Power iteration with two-sided bounds for the transverse-field Ising model on an octahedron

The bonds ⟨ij⟩ are 1–2, 1–3, 1–4, 1–5, 2–3, 2–4, 2–6, 3–5, 3–6, 4–5, 4–6, 5–6. With Pauli matrices, H = Σ J ZᵢZⱼ − Σ h Xᵢ. Enclose the lowest eigenvalue E₀ for
  (a) J = 1; h = 2
  (b) J = −1; h = 4
  (c) J = 1; h = 4

Bounds are rounded outwards (lower ones down, upper ones up). Percentages come from the rounded numbers as printed.

(a) No off-diagonal element is positive, so by Perron–Frobenius some ground state is nonnegative and has every symmetry. Up to the site permutations (1 2 3 6 5 4), (1 6) and (1 2 6 5), and flipping all spins, the amplitudes (with their weights) are ψ₁ on ↑↑↑↑↑↑ (2), ψ₂ on ↓↑↑↑↑↑ (12), ψ₃ on ↓↓↑↑↑↑ (24), ψ₄ on ↓↑↑↑↑↓ (6), ψ₅ on ↓↓↓↑↑↑ (8), ψ₆ on ↓↓↑↑↓↑ (12). The weight w counts the configurations that share an amplitude. H is symmetric for the squared norm Σ wψ², and ⟨H⟩ = Σ wψ(Hψ)/Σ wψ². On the amplitudes, H acts as
  (Hψ)₁ = 12ψ₁ − 12ψ₂
  (Hψ)₂ = −2ψ₁ + 4ψ₂ − 8ψ₃ − 2ψ₄
  (Hψ)₃ = −4ψ₂ − 4ψ₅ − 4ψ₆
  (Hψ)₄ = −4ψ₂ − 4ψ₄ − 8ψ₆
  (Hψ)₅ = −12ψ₃
  (Hψ)₆ = −8ψ₃ − 4ψ₄ − 4ψ₆

For any positive ψ, E₀ lies between the least and the greatest ratio Hψ/ψ (Collatz–Wielandt), taken entry by entry. A well-chosen constant minus H amplifies the ground state, at least for the first few steps. Apply 7 − H repeatedly, removing common factors. Each row gives valid bounds, rounded outwards, with the first entry that sets each, and the best are kept:
ψ | Hψ | least ratio | greatest ratio
(1, 1, 1, 1, 1, 1) | (0, −8, −12, −16, −12, −16) | −16.0000 (ψ₄) | 0.0000 (ψ₁)
(7, 15, 19, 23, 19, 23) | (−96, −152, −228, −336, −228, −336) | −14.6087 (ψ₄) | −10.1333 (ψ₂)
(145, 257, 361, 497, 361, 497) | (−1344, −3144, −4460, −6992, −4332, −6864) | −14.0685 (ψ₄) | −9.2689 (ψ₁)
The last ψ has ⟨H⟩ = −123025152/9451072 ≤ −13.0170.

Hence −14.0685 ≤ E₀ ≤ −13.0170, a gap of 12% of the trial energy's depth below the best unsymmetrized configuration (at −4). Numerically (uncertified) E₀ ≈ −13.1152, so the lower bound has 91% of the slack.

(b) Now
  (Hψ)₁ = −12ψ₁ − 24ψ₂
  (Hψ)₂ = −4ψ₁ − 4ψ₂ − 16ψ₃ − 4ψ₄
  (Hψ)₃ = −8ψ₂ − 8ψ₅ − 8ψ₆
  (Hψ)₄ = −8ψ₂ + 4ψ₄ − 16ψ₆
  (Hψ)₅ = −24ψ₃
  (Hψ)₆ = −16ψ₃ − 8ψ₄ + 4ψ₆

Apply −7 − H repeatedly:
ψ | Hψ | least ratio | greatest ratio
(1, 1, 1, 1, 1, 1) | (−36, −28, −24, −20, −24, −20) | −36.0000 (ψ₁) | −20.0000 (ψ₄)
(29, 21, 17, 13, 17, 13) | (−852, −524, −408, −324, −408, −324) | −29.3794 (ψ₁) | −24.0000 (ψ₃)
(649, 377, 289, 233, 289, 233) | (−16836, −9660, −7192, −5812, −6936, −5556) | −25.9415 (ψ₁) | −23.8454 (ψ₆)
The last ψ has ⟨H⟩ = −155134464/6197824 ≤ −25.0304.

Hence −25.9415 ≤ E₀ ≤ −25.0304, a gap of 7.0% of the trial energy's depth below the best unsymmetrized configuration (at −12). Numerically E₀ ≈ −25.0694, so the lower bound has 96% of the slack.

(c) Now
  (Hψ)₁ = 12ψ₁ − 24ψ₂
  (Hψ)₂ = −4ψ₁ + 4ψ₂ − 16ψ₃ − 4ψ₄
  (Hψ)₃ = −8ψ₂ − 8ψ₅ − 8ψ₆
  (Hψ)₄ = −8ψ₂ − 4ψ₄ − 16ψ₆
  (Hψ)₅ = −24ψ₃
  (Hψ)₆ = −16ψ₃ − 8ψ₄ − 4ψ₆

Apply 4 − H repeatedly:
ψ | Hψ | least ratio | greatest ratio
(1, 1, 1, 1, 1, 1) | (−12, −20, −24, −28, −24, −28) | −28.0000 (ψ₄) | −12.0000 (ψ₁)
(4, 6, 7, 8, 7, 8) | (−96, −136, −168, −208, −168, −208) | −26.0000 (ψ₄) | −22.6666 (ψ₂)
(28, 40, 49, 60, 49, 60) | (−624, −976, −1192, −1520, −1176, −1504) | −25.3334 (ψ₄) | −22.2857 (ψ₁)
(184, 284, 347, 440, 343, 436) | (−4608, −6912, −8504, −11008, −8328, −10816) | −25.0435 (ψ₁) | −24.2798 (ψ₅)
The last ψ has ⟨H⟩ = −204575616/8309344 ≤ −24.6199.

Hence −25.0435 ≤ E₀ ≤ −24.6199, a gap of 2.1% of the trial energy's depth below the best unsymmetrized configuration (at −4). Numerically E₀ ≈ −24.6238, so the lower bound has over 99% of the slack.